Three different atoms in a one-dimensional trap

Atoms A, B and C of masses 6, 2 and 1 move on a continuous line, each in a harmonic trap with ħ = ω = 1. Pairs repel by gδ(x − x′), with g(AB) = 5, g(AC) = 0.5 and g(BC) = 1. E is the third level of odd parity of the internal motion, without the centre of mass's ½.

Bounds are rounded outwards (lower ones down, upper ones up). Gaps come from the printed numbers.

In mass-scaled coordinates this is a plane oscillator, where a pair of reduced mass μ makes a δ line of strength γ = g√μ: 5√(3/2) = 6.1237 for AB, 0.5√(6/7) = 0.46291 for AC and 1√(2/3) = 0.81650 for BC. Each ordering fills a wedge of angle φ, with cos²φ = (3/2) × (6/7)/6² = 1/28 (79.11°) for BAC, cos²φ = (3/2) × (2/3)/2² = 1/4 (60.00°) for ABC and cos²φ = (6/7) × (2/3)/1² = 4/7 (40.89°) for ACB. Free levels are 2, 2, 4, 4, 4, 4, 6, 6, …, and hard cores on all three pairs give 3 + 180°/79.11° in BAC, so 4 ≤ E ≤ 5.276.

Weinstein weakens each line by letting it act on only n Hermite modes. With G their free resolvent, each negative eigenvalue of 1/γ + G(ε) is a level lifted above ε. One mode for each line lifts this level by less than 0.01.

Rayleigh–Ritz with polynomials in each wedge's polar coordinates gives upper bounds. Gaps are relative to the shift from 4, about 0.103.
n | trial functions | lower | upper | gap | time
1 | hard cores | 4.00 | 5.28 | 1243% | 0.13 s
2 | 18 | 4.10 | 4.27 | 165% | 0.14 s
4 | 60 | 4.10269 | 4.10282 | 0.13% | 0.17 s
8 | 126 | 4.10269992 | 4.10270067 | 0.00073% | 0.28 s
So 4.10269992 ≤ E ≤ 4.10270067. Eight modes give 4.050 without AB (whose trial ⟨V⟩ is 0.001), 4.000 without AC (whose trial ⟨V⟩ is 0.094) and 4.091 without BC (whose trial ⟨V⟩ is 0.006).

The same methods enclose the other low levels of this symmetry.
level | free | bounds (lower at n = 8) | all cores hard
lowest | 2 | [2.452780, 2.452790] | 1 + 180°/79.11° ≈ 3.275 in BAC
second | 2 | [3.056859, 3.056894] | 1 + 180°/60.00° ≈ 4.000 in ABC
fourth | 4 | [4.409715, 4.409744] | 1 + 180°/40.89° ≈ 5.402 in ACB
fifth | 4 | [4.99215, 4.99228] | 1 + 360°/79.11° ≈ 5.551 in BAC
sixth | 4 | [5.004070, 5.004072] | 3 + 180°/60.00° ≈ 6.000 in ABC

Scaling all couplings:
g(AB), g(AC), g(BC) | lower at n = 16 | upper
0.5, 0.05, 0.1 | 4.0106207 | 4.0106208
2.5, 0.25, 0.5 | 4.0520977 | 4.0520978
10, 1, 2 | 4.2042110 | 4.2042117
50, 5, 10 | 4.8379382 | 4.8379407